Moment hierarchy for the spin-1/2 Heisenberg model on the pendant-spin square-octagon lattice, J = (1, 1, 1)

Spins 1/2 sit on the infinite square-octagon lattice with one extra site hanging from every site. Its 2D cell has eight sites (A1 to A4, B1 to B4), and A3(0,−1) is A3 shifted by (0,−1) cells. Each cell's ten bonds form three symmetry classes:
class 1, J₁ = 1: A1–A2, A1–A4, A2–A3, A3–A4 (making squares)
class 2, J₂ = 1: A1–A3(0,−1), A2–A4(−1,0) (making dimers)
class 3, J₃ = 1: A1–B1, A2–B2, A3–B3, A4–B4 (to the pendant sites, making dimers)
H = Σ J Sᵢ·Sⱼ counts each bond once, with ħ = 1. Bound the ground-state energy per site, e.

Bounds and proved ranges are rounded outwards (lower ends down, upper ends up), and a tiny safety margin can shift even round values. Gaps and percentages come from the printed numbers.

Let c₁, c₂, c₃ be the means of ⟨S·S⟩ over each class. Then e = 0.5 c₁ + 0.25 c₂ + 0.5 c₃. Squares give a first bound. Their four-spin terms cancel by S×S = iS, and an unbonded pair is given its extreme S·S.
Let S be A1's spin, and L₁ the sum over A2, A4, L₂ the spin of A3(0,−1) and L₃ the spin of B1. For U = −1.87 S − 0.21 L₁ − 0.21 L₂ − 0.5 L₃ + iS×(0.41 L₁ + 0.41 L₂ + L₃) and V = 0.93 + S·(0.41 L₁ + 0.41 L₂ + L₃),
  0 ≤ U†·U + V² = 3.487575 + 2.7411 S·L₁ + 2.7411 S·L₂ + 5.47 S·L₃ + 0.170175 L₁² + 0.34035 L₁·L₂ + 0.825 L₁·L₃ + 0.170175 L₂² + 0.825 L₂·L₃ + L₃².
On average S·L₁ = 2c₁, S·L₂ = c₂, S·L₃ = c₃, L₁² ≤ 2, L₁·L₂ ≤ 0.5, L₁·L₃ ≤ 0.5, L₂² = 0.75, L₂·L₃ ≤ 0.25 and L₃² = 0.75, so 5.4822 c₁ + 2.7411 c₂ + 5.47 c₃ ≥ −879117/160000.
Multiplying by 0.0912 gives e ≥ −0.5011 + R, with the remainder R = 0.00003 c₁ + 0.00002 c₂ + 0.00114 c₃ (rounded away from zero). Since c₁ ≥ −3/4, c₂ ≥ −3/4 and c₃ ≥ −3/4, R ≥ −0.0009. So e ≥ −0.5020.

Any state bounds e from above. These repeat a unit along the given cell vectors, perhaps with commuting or disjoint gates on top, so that interval arithmetic can evaluate them on the infinite lattice.
optimized unit | repeated by | e ≤
16 unentangled spins | (1,1) (1,−1) | −0.3125 + 10⁻⁶
16 spins with 20 commuting gates exp(−iθSᶻSᶻ), one a bond, in local axes | (1,1) (1,−1) | −0.4329
one 16-site cluster | (1,1) (1,−1) | −0.4410
one 16-site cluster joined by three 4-site gates | (1,1) (1,−1) | −0.4535

The matrix ⟨P†Q⟩ over any list of operators is positive semidefinite in every state. A ground state averaged over symmetries keeps its energy, so entries can be equated under translations and 8 point operations, and many vanish or coincide by spin symmetries and time reversal. Optimizing over the remaining entries, or moments, is a semidefinite program, whose dual certificate is verified in interval arithmetic. Lists are centred on A1 and B1, with 1 included, and reach is the sum of an operator's sites' distances from the centre, in bonds. For example, with A1, A2, A3(0,−1) as sites 0 to 2, the matrix's real part, summed over components, includes
P \ Q | S₀ | S₁ | S₂ | iS₀×S₁ | iS₀×S₂
S₀ | 3/4 | c₁ | c₂ | −c₁ | −c₂
S₁ | c₁ | 3/4 | ⟨S₁·S₂⟩ | c₁ | 0
S₂ | c₂ | ⟨S₁·S₂⟩ | 3/4 | 0 | c₂
iS₀×S₁ | −c₁ | c₁ | 0 | 3/8 − (1/2)c₁ | (1/2)⟨S₁·S₂⟩
iS₀×S₂ | −c₂ | 0 | c₂ | (1/2)⟨S₁·S₂⟩ | 3/8 − (1/2)c₂

rung | operators added (how many at each centre) | moments | e ≥ | relative gap to −0.4535 | uncertified c₁, c₂, c₃ | seconds
1 | Sᵢ to reach 1 (5+2) | 7 | −0.9376 | 107% | −0.75, −0.75, −0.75 | <0.1
2 | Sᵢ to reach 5 (69+45) | 159 | −0.9376 | 107% | −0.75, −0.75, −0.75 | 0.1
3 | Sᵢ·Sⱼ on bonds to reach 5 (27+13) | 225 | −0.6365 | 40% | −0.46, −0.46, −0.58 | 0.2
4 | Sᵢ×Sⱼ on bonds to reach 5 (27+13) | 356 | −0.4719 | 4.1% | −0.29, −0.27, −0.52 | 0.3
5 | rank-2 SᵢSⱼ on bonds to reach 5 (27+13) | 356 | −0.4719 | 4.1% | −0.29, −0.27, −0.52 | 0.3
6 | products of spins two steps apart to reach 2 (42+9) | 664 | −0.4679 | 3.2% | −0.27, −0.26, −0.54 | 0.6
7 | three-spin products to reach 4 (64+12) | 1324 | −0.4652 | 2.6% | −0.26, −0.25, −0.54 | 3
8 | Sᵢ to reach 7 (133+98); Sᵢ·Sⱼ on bonds to reach 7 (50+27); Sᵢ×Sⱼ on bonds to reach 9 (79+50); rank-2 SᵢSⱼ on bonds to reach 7 (50+27); products of spins two steps apart to reach 4 (114+42); three-spin products to reach 5 (100+24) | 4315 | −0.4632 | 2.1% | −0.26, −0.24, −0.55 | 37
Rank 2 is the symmetric traceless part of the tensor product, and pairs two steps apart get all three products. Three-spin products live on connected triples, as Sᵢ(Sⱼ·Sₖ) and Sᵢ·(Sⱼ×Sₖ). The levels of a two-arm star require c₂ + c₃ ≥ −1, but rungs 1, 2 and 3 have −1.50, −1.50 and −1.04. Rung 4 has −0.79.

Starting from rung 7's −0.4652, each group of operators is either dropped or extended by one shell, and the extensions' gains were used to choose rung 8:
operators | e ≥ if dropped | next reach (how many) | moments | e ≥ if extended
Sᵢ | −0.4701 | 6 (98+69) | 1699 | −0.4649
Sᵢ·Sⱼ on bonds | −0.4653 | 7 (50+27) | 1467 | −0.4652
Sᵢ×Sⱼ on bonds | −0.4705 | 7 (50+27) | 1608 | −0.4646
rank-2 SᵢSⱼ on bonds | −0.4652 | 7 (50+27) | 1751 | −0.4652
products of spins two steps apart | −0.4663 | 4 (114+42) | 1932 | −0.4645
three-spin products | −0.4679 | 5 (100+24) | 2044 | −0.4648
Dropping Sᵢ×Sⱼ on bonds costs most, 0.0053 or 45% of that rung's gap. Adding Sᵢ·Sⱼ on bonds gained 0.3011 at first, but only 0.0001 of that is lost by dropping them now.

Rung 8 raises the −0.5020 worked out above to −0.4632, with a separate certificate that isn't printed. So −0.4632 ≤ e ≤ −0.4535, which is 0.1410 to 0.1507 below the unentangled state's −0.3125. Quantum Monte Carlo on 800 sites at temperature 1/40 gives an uncertified −0.4571 ± 0.0001, 63% of the way from the lower bound to the upper. Minimizing and maximizing a mean under rung 7 and e ≤ −0.4535 bounds it too.
symmetry-averaged mean | rung 8, uncertified | best trial state | proved range
c₁ | −0.258 | −0.234 | −0.355 to −0.149
c₂ | −0.244 | −0.204 | −0.391 to −0.098
c₃ | −0.547 | −0.571 | −0.658 to −0.416
S·S on A1–A3 (2 steps) | 0.148 | not run | 0.020 to 0.225
S·S on A1–B2 (2 steps) | 0.192 | not run | 0.118 to 0.236
S·S on A1–B3 (3 steps) | −0.156 | not run | −0.290 to 0.001
S·S on A1–B2(1,0) (3 steps) | −0.131 | not run | not run
S·S on A1–A3(1,−1) (4 steps) | 0.086 | not run | not run

At other values of the spin S, rung 7 and a state with commuting gates, its repeating unit and angles chosen afresh for each row, give these bounds, beside the rung's uncertified means, all divided by S²:
S | e/S² ≥ | e/S² ≤ | relative gap | c₁ | c₂ | c₃ | S·S on A1–A3
1 | −1.5251 | −1.4629 | 4.3% | −1.08 | −1.06 | −1.44 | 0.83
3/2 | −1.4261 | −1.3874 | 2.8% | −1.06 | −1.04 | −1.27 | 0.89
2 | −1.3794 | −1.3515 | 2.1% | −1.05 | −1.04 | −1.19 | 0.92
5/2 | −1.3522 | −1.3304 | 1.6% | −1.04 | −1.03 | −1.15 | 0.94
3 | −1.3344 | −1.3166 | 1.4% | −1.03 | −1.02 | −1.12 | 0.95